Casimir bounds for Mn₁₄ as a rhombic dodecahedron

All 14 sites are Mn²⁺ (s = 5/2). H = Σ J Sᵢ·Sⱼ over 24 bonds (model values, cm⁻¹):
J = 3 on the path 1–2–…–13, 1–4, 1–6, 2–7, 2–13, 3–12, 4–11, 5–10, 6–9, 8–13, 8–14, 10–14, 12–14
Bound E₀, the lowest of its 7.8×10¹⁰ energies, by splitting H into solvable pieces.

Bounds are rounded outwards (lower ones down, upper ones up). Gaps, the slack and its shares come from the printed numbers.

If H is a sum of pieces, E₀ is at least the sum of their lowest eigenvalues. S(A) sums the spins on the sites A, so S(A)² = Σ s(s+1) + 2Σ Sᵢ·Sⱼ. Two such spins of sizes a and b, coupled to c (written a ⊗ b → c), have S(A)·S(B) = [c(c+1) − a(a+1) − b(b+1)]/2. Images are under the 48 symmetries generated by (3 7)(4 6)(8 12)(9 11), (2 4)(5 7)(8 10)(11 13) and (1 3 13 7)(4 12 8 6)(5 11 14 9).

Minimizing each bond, E₀ ≥ −24×3×(5/2)×(5/2 + 1) = −630. That would need S₂·S(1,3,7,13) = −4×8.75 = −35, below its minimum −27.5.

A star is a site with some of its neighbours. A linear program shares the couplings among stars:
  3 S₂·S(1,3,7,13) ≥ −3×(5/2)×(10 + 1) = −82.5 [6 images]
So E₀ ≥ −6×82.5 = −495. Bicliques such as S(1,3)·S(2,4) gain nothing.

Any state's mean energy bounds E₀ from above. A collinear state with 2, 4, 6, 8, 10, 12 down satisfies every bond and gives −24×18.75 = −450. In a coupled state Sᵢ acts as gᵢS(A) (projection theorem), with g = 1 at first. Joining A to B adds the energy K times the product S(A)·S(B), where K = Σ J gᵢgⱼ over the bonds between them:
  Align S(1,3,7,13) to 10: g = 1/4.
  Align S(4,6,8,12) to 10: g = 1/4.
  Align S(5,9,11,14) to 10: g = 1/4.
  S(1,3,7,13) with S₂, 10 ⊗ 5/2 → 15/2: product (63.75 − 110 − 8.75)/2 = −27.5, K = 4×3×(1/4) = 3, energy −82.5; g scales by (110 − 27.5)/63.75 = 22/17 and −5/17.
  S(5,9,11,14) with S₁₀, 10 ⊗ 5/2 → 15/2: product (63.75 − 110 − 8.75)/2 = −27.5, K = 4×3×(1/4) = 3, energy −82.5; g scales by (110 − 27.5)/63.75 = 22/17 and −5/17.
  S(1,2,3,7,13) with S(5,9,10,11,14), 15/2 ⊗ 15/2 → 15: product (240 − 63.75 − 63.75)/2 = 56.25, K = 0, energy 0; g scales by 1/2 and 1/2.
  S(1,2,3,5,7,9,10,11,13,14) with S(4,6,8,12), 15 ⊗ 10 → 5: product (30 − 240 − 110)/2 = −160, K = 16×3×(11/68)×(1/4) = 33/17, energy −5280/17.
So E₀ ≤ −2×82.5 − 5280/17 = −8085/17, with S = 5.

method | certified E₀ | relative gap to −486.94
24 bonds | ≥ −630.00 | 29%
+ 98 stars | ≥ −495.00 | 1.7%
+ 12 bicliques | ≥ −495.00 | 1.7%
+ mixtures of S(A)², S(B)², S(A)·S(B) on pairs, ≤ 6 connected sites, stars or bicliques (<0.1 s) | ≥ −495.00 | 1.7%
SDP, ⟨O†O⟩ ≥ 0 for O linear in the spins (7 moments, <0.1 s) | ≥ −630.01 | 29%
SDP, O quadratic (145 moments, 0.3 s) | ≥ −487.41 | 0.097%
collinear | ≤ −450.00 | 7.6%
coupled | ≤ −475.58 | 2.3%
matrix-product state (80 multiplets kept, S = 5, 9 s) | ≤ −486.94 | 0

Uncertified ⟨Sᵢ·Sⱼ⟩, averaged over images, in the matrix-product state (coupled state in brackets): −6.76 (−6.61) on 1–2. The last split's slack, −486.94 + 495 = 8.06, divides among its pieces by how far their means in that state (from unrounded correlations) exceed their minima:
piece | mean | minimum | share with images
3 S₂·S(1,3,7,13) | −81.157 | −82.5 | 100%